A triangle in the magnetic field B = 1.2

The vertices are (0, 0), (7, 2) and (0, 5). Bound the lowest eigenvalue λ₁ of the continuum (−i∇ − A)², with curl A = B and hard walls.

Bounds, including that on |A|, are rounded outwards (lower ones down, upper ones up). Percentages come from the printed bounds.

The flux is 1.2×17.5/2π = 3.34 quanta. Take A = B(−0.1x − 0.7y + 1.7, 0.3x + 0.1y − 0.6).

corner | A/B | squared
(0, 0) | (1.7, −0.6) | 3.25
(7, 2) | (−0.4, 1.7) | 3.05
(0, 5) | (−1.8, −0.1) | 3.25

So |A| ≤ 1.81B, and by the triangle inequality no √λₙ moves faster than 1.81 per unit of B. If the bound so carried for level n exceeds Ritz value n − 1, Lehmann–Goerisch restores tight lower bounds below n. Each step thus spends at least one level. At B = 0, where Lehmann–Goerisch starts the chain from Liu's bound on a higher level, 1.3817 ≤ λ₁ ≤ 1.3818. Each row carries one bound to the next field, checks it against the Ritz value below it, and encloses λ₁ there.

at the old B | new B | carried bound | Ritz | λ₁
λ₃₀ ≥ 27.28 | 0.01 | (√27.28 − 0.0181)² ≥ 27.09 | λ₂₉ ≤ 26.47 | 1.381 to 1.382
λ₂₉ ≥ 26.10 | 0.04 | (√26.10 − 0.0543)² ≥ 25.54 | λ₂₈ ≤ 25.02 | 1.382 to 1.383
λ₂₈ ≥ 24.81 | 0.05 | (√24.81 − 0.0181)² ≥ 24.63 | λ₂₇ ≤ 23.94 | 1.382 to 1.383
λ₂₆ ≥ 23.18 | 0.07 | (√23.18 − 0.0362)² ≥ 22.83 | λ₂₅ ≤ 22.49 | 1.382 to 1.383
λ₂₄ ≥ 22.04 | 0.08 | (√22.04 − 0.0181)² ≥ 21.87 | λ₂₃ ≤ 21.48 | 1.383 to 1.384
λ₂₃ ≥ 21.31 | 0.13 | (√21.31 − 0.0905)² ≥ 20.48 | λ₂₂ ≤ 20.14 | 1.385 to 1.386
λ₂₁ ≥ 19.62 | 0.15 | (√19.62 − 0.0362)² ≥ 19.30 | λ₂₀ ≤ 18.94 | 1.386 to 1.387
λ₂₀ ≥ 18.80 | 0.2 | (√18.80 − 0.0905)² ≥ 18.02 | λ₁₉ ≤ 17.82 | 1.390 to 1.391
λ₁₉ ≥ 17.71 | 0.28 | (√17.71 − 0.1448)² ≥ 16.51 | λ₁₈ ≤ 16.45 | 1.399 to 1.400
λ₁₇ ≥ 16.00 | 0.31 | (√16.00 − 0.0543)² ≥ 15.56 | λ₁₆ ≤ 15.39 | 1.403 to 1.404
λ₁₆ ≥ 15.33 | 0.33 | (√15.33 − 0.0362)² ≥ 15.04 | λ₁₅ ≤ 14.88 | 1.406 to 1.407
λ₁₅ ≥ 14.79 | 0.4 | (√14.79 − 0.1267)² ≥ 13.83 | λ₁₄ ≤ 13.77 | 1.418 to 1.419
λ₁₄ ≥ 13.70 | 0.47 | (√13.70 − 0.1267)² ≥ 12.77 | λ₁₃ ≤ 12.69 | 1.431 to 1.432
λ₁₃ ≥ 12.65 | 0.54 | (√12.65 − 0.1267)² ≥ 11.76 | λ₁₂ ≤ 11.68 | 1.447 to 1.448
λ₁₂ ≥ 11.64 | 0.57 | (√11.64 − 0.0543)² ≥ 11.27 | λ₁₁ ≤ 11.19 | 1.455 to 1.456
λ₁₁ ≥ 11.15 | 0.65 | (√11.15 − 0.1448)² ≥ 10.20 | λ₁₀ ≤ 10.15 | 1.477 to 1.478
λ₁₀ ≥ 10.13 | 0.7 | (√10.13 − 0.0905)² ≥ 9.562 | λ₉ ≤ 9.462 | 1.492 to 1.493
λ₉ ≥ 9.452 | 0.81 | (√9.452 − 0.1991)² ≥ 8.267 | λ₈ ≤ 8.190 | 1.528 to 1.529
λ₈ ≥ 8.179 | 0.84 | (√8.179 − 0.0543)² ≥ 7.871 | λ₇ ≤ 7.762 | 1.539 to 1.540
λ₇ ≥ 7.759 | 0.96 | (√7.759 − 0.2172)² ≥ 6.596 | λ₆ ≤ 6.526 | 1.587 to 1.588
λ₆ ≥ 6.521 | 1.05 | (√6.521 − 0.1629)² ≥ 5.715 | λ₅ ≤ 5.616 | 1.626 to 1.627
λ₅ ≥ 5.614 | 1.13 | (√5.614 − 0.1448)² ≥ 4.948 | λ₄ ≤ 4.868 | 1.663 to 1.664
λ₄ ≥ 4.866 | 1.2 | (√4.866 − 0.1267)² ≥ 4.323 | λ₃ ≤ 3.683 | 1.69850 to 1.69851

After 23 steps with 676 quintic functions (5.3 s), 1.69850 ≤ λ₁ ≤ 1.69851, a width of 0.0032% of the magnetic shift, which is about 1.69851 − 1.3817 = 0.31681. Also 2.619 ≤ λ₂ ≤ 2.620 and 3.682 ≤ λ₃ ≤ 3.683. The Landau bound λ₁ ≥ B reaches 71% of λ₁, and the diamagnetic bound, which is the field-free 1.3817, reaches 81%. Uncertified, the field-free state has the position covariance C ≈ [0.651, −0.030; −0.030, 0.407], so its shift B² det C/tr C ≈ 0.359 in the best linear gauge is 1.13 times the true one.